Moment hierarchy for the spin-1/2 Heisenberg model on a six-coordinated trigonal net, J = (0.6, 0.2, 1)

Spins 1/2 sit on an infinite six-coordinated trigonal net. Its 3D cell has six sites (A1 to A6), and A6(0,−1,−1) is A6 shifted by (0,−1,−1) cells. Each cell's 18 bonds form three symmetry classes:
class 1, J₁ = 0.6: A1–A6(0,−1,−1), A1–A6(−1,−1,−1), A2–A4, A2–A4(0,−1,0), A3–A5, A3–A5(0,0,−1) (making chains)
class 2, J₂ = 0.2: A1–A2, A1–A3, A2–A3, A4–A5(1,0,0), A4–A6, A5–A6(−1,0,0) (making triangles)
class 3, J₃ = 1: A1–A2(−1,0,0), A1–A3(0,0,−1), A2–A3(0,−1,0), A4–A5(1,0,−1), A4–A6(0,−1,0), A5–A6 (making chains)
H = Σ J Sᵢ·Sⱼ counts each bond once, with ħ = 1. Bound the ground-state energy per site, e.

Bounds and proved ranges are rounded outwards (lower ends down, upper ends up), and a tiny safety margin can shift even round values. Gaps and percentages come from the printed numbers.

Let c₁, c₂, c₃ be the means of ⟨S·S⟩ over each class. Then e = 0.6 c₁ + 0.2 c₂ + c₃. Squares give a first bound. Their four-spin terms cancel by S×S = iS, and an unbonded pair is given its extreme S·S.
Let S be A1's spin, and L₁ the sum over A6(0,−1,−1), A6(−1,−1,−1), L₂ the sum over A2, A3 and L₃ the sum over A2(−1,0,0), A3(0,0,−1). For U = −2.51 S − 0.27 L₁ − 0.08 L₂ − 0.5 L₃ + iS×(0.54 L₁ + 0.16 L₂ + L₃) and V = 1.26 + S·(0.54 L₁ + 0.16 L₂ + L₃),
  0 ≤ U†·U + V² = 6.312675 + 4.8438 S·L₁ + 1.5568 S·L₂ + 8.05 S·L₃ + 0.2916 L₁² + 0.1728 L₁·L₂ + 1.08 L₁·L₃ + 0.0256 L₂² + 0.32 L₂·L₃ + L₃².
On average S·L₁ = 2c₁, S·L₂ = 2c₂, S·L₃ = 2c₃, L₁² ≤ 2, L₁·L₂ ≤ 1, L₁·L₃ ≤ 1, L₂² = 1.5 + 2c₂, L₂·L₃ ≤ 1 and L₃² ≤ 2, so 9.6876 c₁ + 3.1648 c₂ + 16.1 c₃ ≥ −10.507075.
Multiplying by 0.06211 gives e ≥ −0.6526 + R, with the remainder R = −0.0017 c₁ + 0.00344 c₂ + 0.00003 c₃ (rounded away from zero). Since c₁ ≤ 1/4, c₂ ≥ −3/4 and c₃ ≥ −3/4, R ≥ −0.00303. So e ≥ −0.6557.

Any state bounds e from above. These repeat a unit along the given cell vectors, perhaps with commuting or disjoint gates on top, so that interval arithmetic can evaluate them on the infinite lattice.
optimized unit | repeated by | e ≤
24 unentangled spins | (1,0,0) (0,2,0) (0,0,2) | −0.3037
twelve spins with 36 commuting gates exp(−iθSᶻSᶻ), one a bond, in local axes | (1,0,0) (0,1,0) (0,0,2) | −0.4347
two 12-site clusters | (1,0,0) (0,2,0) (0,0,2) | −0.4329
two 12-site clusters joined by six 4-site gates | (1,0,1) (1,0,−1) (0,2,0) | −0.4567

The matrix ⟨P†Q⟩ over any list of operators is positive semidefinite in every state. A ground state averaged over symmetries keeps its energy, so entries can be equated under translations and 6 point operations, and many vanish or coincide by spin symmetries and time reversal. Optimizing over the remaining entries, or moments, is a semidefinite program, whose dual certificate is verified in interval arithmetic. The list is centred on A1, with 1 included, and reach is the sum of an operator's sites' distances from the centre, in bonds. For example, with A1, A6(0,−1,−1), A2 as sites 0 to 2, the matrix's real part, summed over components, includes
P \ Q | S₀ | S₁ | S₂ | iS₀×S₁ | iS₀×S₂
S₀ | 3/4 | c₁ | c₂ | −c₁ | −c₂
S₁ | c₁ | 3/4 | ⟨S₁·S₂⟩ | c₁ | 0
S₂ | c₂ | ⟨S₁·S₂⟩ | 3/4 | 0 | c₂
iS₀×S₁ | −c₁ | c₁ | 0 | 3/8 − (1/2)c₁ | (1/2)⟨S₁·S₂⟩
iS₀×S₂ | −c₂ | 0 | c₂ | (1/2)⟨S₁·S₂⟩ | 3/8 − (1/2)c₂

rung | operators added (how many) | moments | e ≥ | relative gap to −0.4567 | uncertified c₁, c₂, c₃ | seconds
1 | Sᵢ to reach 1 (7) | 15 | −1.2222 | 168% | −0.673, −0.375, −0.743 | <0.1
2 | Sᵢ to reach 2 (31) | 102 | −0.9601 | 110% | −0.450, −0.375, −0.615 | <0.1
3 | Sᵢ·Sⱼ on bonds to reach 2 (7) | 106 | −0.6970 | 53% | −0.279, −0.231, −0.483 | <0.1
4 | Sᵢ×Sⱼ on bonds to reach 2 (7) | 114 | −0.5632 | 23% | −0.196, −0.110, −0.424 | <0.1
5 | rank-2 SᵢSⱼ on bonds to reach 2 (7) | 114 | −0.5632 | 23% | −0.196, −0.110, −0.424 | <0.1
6 | products of spins two steps apart to reach 2 (114) | 1062 | −0.5556 | 22% | −0.196, −0.100, −0.418 | 0.8
7 | three-spin products to reach 2 (60) | 1062 | −0.5539 | 21% | −0.193, −0.105, −0.417 | 1
8 | Sᵢ·Sⱼ on bonds to reach 3 (35); Sᵢ×Sⱼ on bonds to reach 4 (51) | 4299 | −0.5390 | 18% | −0.192, −0.096, −0.405 | 26
Rank 2 is the symmetric traceless part of the tensor product, and pairs two steps apart get all three products. Three-spin products live on connected triples, as Sᵢ(Sⱼ·Sₖ) and Sᵢ·(Sⱼ×Sₖ). The levels of a four-arm star require 2c₁ + 2c₃ ≥ −1.5, but rungs 1, 2 and 3 have −2.832, −2.130 and −1.524. Rung 4 has −1.240.

Starting from rung 7's −0.5539, each group of operators is either dropped or extended by one shell, and the extensions' gains were used to choose rung 8:
operators | e ≥ if dropped | next reach (how many) | moments | e ≥ if extended
Sᵢ | −0.5547 | not run | – | –
Sᵢ·Sⱼ on bonds | −0.5539 | 3 (35) | 1854 | −0.5533
Sᵢ×Sⱼ on bonds | −0.5542 | 3 (35) | 2625 | −0.5405
rank-2 SᵢSⱼ on bonds | −0.5539 | not run | – | –
products of spins two steps apart | −0.5628 | not run | – | –
three-spin products | −0.5556 | not run | – | –
Dropping products of spins two steps apart costs most, 0.0089 or 9.2% of that rung's gap. Of the extensions that were run, that of Sᵢ×Sⱼ on bonds gains most, 0.0134 or 14% of that rung's gap. Adding Sᵢ·Sⱼ on bonds gained 0.2631 at first, but none of that is lost by dropping them now.

Rung 8 raises the −0.6557 worked out above to −0.5390, with a separate certificate that isn't printed. So −0.5390 ≤ e ≤ −0.4567, which is 0.1530 to 0.2353 below the unentangled state's −0.3037. Diagonalizing 18 sites with periods (1,1,−1) (1,0,1) (0,1,1) gives an uncertified −0.4496, which the upper bound rules out for the infinite lattice. Minimizing and maximizing a mean under rung 7 and e ≤ −0.4567 bounds it too.
symmetry-averaged mean | rung 8, uncertified | best trial state | proved range
c₁ | −0.192 | −0.075 | −0.446 to 0.058
c₂ | −0.096 | −0.034 | −0.241 to 0.178
c₃ | −0.405 | −0.405 | −0.481 to −0.167
S·S on A1–A5(0,0,−1) (2 steps) | 0.062 | not run | −0.188 to 0.214
S·S on A1–A4(−1,0,0) (2 steps) | 0.060 | not run | −0.193 to 0.218
S·S on A1–A6(0,0,−1) (3 steps) | −0.023 | not run | ≥ −0.547
S·S on A1–A2(−1,0,−1) (3 steps) | −0.086 | not run | not run
S·S on A1–A1(1,−1,0) (4 steps) | 0.207 | not run | not run

At other values of J₂, rung 7 and a state with commuting gates, its repeating unit and angles chosen afresh for each row, give these bounds, beside the rung's uncertified means:
J₂ | e ≥ | e ≤ | relative gap | c₁ | c₂ | c₃ | S·S on A1–A5(0,0,−1)
−0.4 | −0.5670 | −0.4763 | 19% | −0.13 | 0.14 | −0.43 | 0.001
−0.2 | −0.5440 | −0.4446 | 22% | −0.16 | 0.08 | −0.43 | 0.02
0 | −0.5383 | −0.4240 | 27% | −0.19 | −0.04 | −0.42 | 0.05
0.4 | −0.5790 | −0.4259 | 36% | −0.20 | −0.14 | −0.40 | 0.07
0.6 | −0.6104 | −0.4524 | 35% | −0.20 | −0.17 | −0.39 | 0.07
1 | −0.6845 | −0.5147 | 33% | −0.20 | −0.20 | −0.37 | 0.07